A Delsarte–Yudin test of an eigenspace embedding of the U3(3) graph with all antipodes as a ground state of 1/(r² + 1)² on S²⁰

N = 72 classical particles lie on the unit sphere in ℝ²¹, and r is the chord between two. The energy E sums 1/(r² + 1)² over all 2556 pairs, and E₀ is its minimum. The candidate is the vertices of the U3(3) graph, which is distance-regular with intersection array {14, 9; 1, 6}, projected on the eigenspace 2 of its adjacency matrix and normalized, together with their negatives.

Bounds are rounded outwards (lower ones down, upper ones up). Unlike other decimals, differences from a bound (also as percentages) use its printed value.

A vertex has 14, 21 others at graph distances 1, 2. The eigenvalue equation for the inner products t_i at distance i reads 14t₁ = 2, 1 + 4t₁ + 9t₂ = 2t₁, so they are 1/7, −1/7. Their squares sum to 12/7 over all vertices, which confirms the dimension 36/(12/7) = 21. The negatives repeat each count with the opposite sign.

With t = x·y = 1 − r²/2, a pair has f(t) = 1/(3 − 2t)². The zonal polynomials of S²⁰ are P₁ = t, P₂ = (21t² − 1)/20, P₃ = (23t³ − 3t)/20, P₄ = (575t⁴ − 138t² + 3)/440, … Decimals are calculated from unrounded values, and then rounded.
t | partners n | f | P₂ | P₃ | P₄
−1 | 1 | 1/25 | 1 | −1 | 1
−1/7 | 35 | 49/529 | −1/35 | 31/1715 | 127/132055
1/7 | 35 | 49/361 | −1/35 | −31/1715 | 127/132055
So E/N = ½ Σ n f = 4.01633. The candidate's structure factors S_k = 1 + Σ n P_k are S₁ = 0, S₂ = 0, S₃ = 0, S₄ = 7800/3773, so it's a 3-design. Any configuration's S_k are sums of squares, and for h = Σ c_k P_k,
2E/N = 72c₀ − h(1) + Σ n (f − h) + Σ_(k≥1) c_k S_k.
A bound needs h ≤ f and c₁, c₂, … ≥ 0.

Interpolating f at its own −1, −1/7, −1/7, 1/7, 1/7 gives Newton coefficients 1/25, 812/13225, 18228/304175, 0.0642724, 0.0621812, and h = 0.118628 + 0.165763 P₁ + 0.157238 P₂ + 0.117684 P₃ + 0.0475821 P₄. It proves E₀/N ≥ 3.9671, and misses the candidate by (c₄S₄)/2 ≈ 0.0492.

In an ideal 3-design, the 71 partners would have Σt = −1, Σt² = 17/7, Σt³ = −1. Gauss quadrature puts them at the roots of 35t² + 14t − 1, that is at −0.4619, 0.0619, with weights 10.3, 60.7. Let h touch f nearby. The divided differences of f at −6/13, −6/13, 1/15, 1/15 are
order 0: 169/2601, 169/2601, 225/1849, 225/1849
order 1: 8788/132651, 0.107368, 13500/79507
order 2: 0.0778468, 0.118189
order 3: 0.0763768
Newton's products expand as
t + 6/13 = 6/13 + P₁
(t + 6/13)² = 925/3549 + (12/13) P₁ + (20/21) P₂
(t + 6/13)²(t − 1/15) = 283/10647 + (5479/19435) P₁ + (668/819) P₂ + (20/23) P₃
So h = 0.117871 + 0.159639 P₁ + 0.136435 P₂ + 0.0664146 P₃. The slack f − h = (16900/1171853673)(t + 6/13)²(t − 1/15)²(10137 − 5296t)/(3/2 − t)² is nonnegative on [−1, 1). Hence E₀/N ≥ (72c₀ − h(1))/2 ≈ (72 × 0.117871 − 0.48036)/2, and
4.0031 ≤ E₀/N ≤ 4.0164.

These bounds differ by 0.0133, which is 6.5% of the 0.206 saved over random positions. Of the slack, 44.7% comes from t = −1, 34.6% from t = −1/7 and 20.7% from t = 1/7. The candidate is not a ground state: numerical descent reaches a verified E/N ≤ 4.0095, which is below the candidate's E/N by 0.00683, or 51% of the gap. So 4.0031 ≤ E₀/N ≤ 4.0095.

Lower degrees give 3.87 (degree 1, contacts at −0.014) and 3.964 (degree 2, contacts at −1, 0.02).